Eight spin-polarized electrons on Haldane's sphere at 2l = 23 with V₃ repulsion

N = 8 spin-polarized electrons share the 24 orbitals of one Landau level on a sphere, a finite shell with l = 23/2. That is one flux quantum above the value 2l = (5/2) N + 2 of the conjugate Read–Rezayi ν = 2/5 state. With n_m the number of pairs of angular momentum 2l − m (m odd), and Haldane's pseudopotentials V_m as coefficients,
H = n₃.
Bound the ground-state energy E.

Bounds are rounded outwards (lower ones down, upper ones up). Gaps come from the printed numbers.

The 12 numbers n_m ≥ 0 sum to 28. Spread evenly over the pair states they give 4.16, the mean energy of all 735,471 states. The occupations 110000000000111001110000 of the L_z orbitals give E ≤ 1.77. An unrestricted determinant (0.1 s) gives E ≤ 1.11. The best vector in 17,575 occupation states (0.9 s) gives E ≤ 0.46. Gaps to the best upper bound are given as shares of the 3.70 gained below that mean.

Minimizing ⟨H⟩ over mean n_m, under conditions that every state obeys, bounds E from below. The rank-k density multipole has the square G_k = 8 + 2 Σ R_k(m) n_m ≥ 0, where the 6j symbol in R_k(m) = 24(−1)^m{23/2 23/2 23−m; 23/2 23/2 k} makes it a polynomial in x = (23 − m)(24 − m)/287.5 − 1: R₁ = x, R₂ = (1725 x² + 6 x − 575)/1144.
The G_k with k ≤ 12 leave the bound at the trivial 0. So does the full linear program, which leaves a gap of 12%.

For cubic O, O†O + OO† has no three-body part, so it constrains the n_m too. Its positivity for O = a†a†a† (T1: 30 blocks up to 4×4, 60 ms) leaves the bound as it is. Adding O = a†a†a (T2: 34 blocks up to 12×12, 0.2 s) leaves the bound as it is. In all, 0.00 ≤ E ≤ 0.46. The lower bound doesn't even rule out a zero-energy state.

The mean n_m for m ≤ 19 at each optimum, and the structure factor from all the unrounded n_m (uncertified):
m | x | spread evenly | linear program | best trial
1 | 0.76 | 4.57 | 3.35 | 3.76
3 | 0.46 | 4.16 | 0 | 0.46
5 | 0.19 | 3.75 | 2.32 | 4.89
7 | −0.05 | 3.35 | 11.32 | 3.53
9 | −0.27 | 2.94 | 4.59 | 5.26
11 | −0.46 | 2.54 | 0.93 | 3.92
13 | −0.62 | 2.13 | 0 | 2.47
15 | −0.75 | 1.72 | 2.89 | 1.90
17 | −0.85 | 1.32 | 0 | 1.04
19 | −0.93 | 0.91 | 0 | 0.45
G_k/8 for k = 1, …, 12, linear program: 0, 0, 1.02, 2.30, 0, 0, 0.67, 1.73, 0.40, 0.76, 0.97, 1.02.
Best trial: 0.01, 0.16, 1.59, 0.93, 0.57, 0.56, 0.54, 0.62, 0.92, 1.23, 1.03, 0.77.

With the same H and other fluxes, these conditions give only E ≥ 0, and the upper bounds are 1.06 at 2l = 21, 0.71 at 2l = 22, 0.46 at 2l = 23 and 0.29 at 2l = 24.
The cusp E(22) + E(24) − 2E(23) lies between −0.92 and 1.00, which leaves its sign open.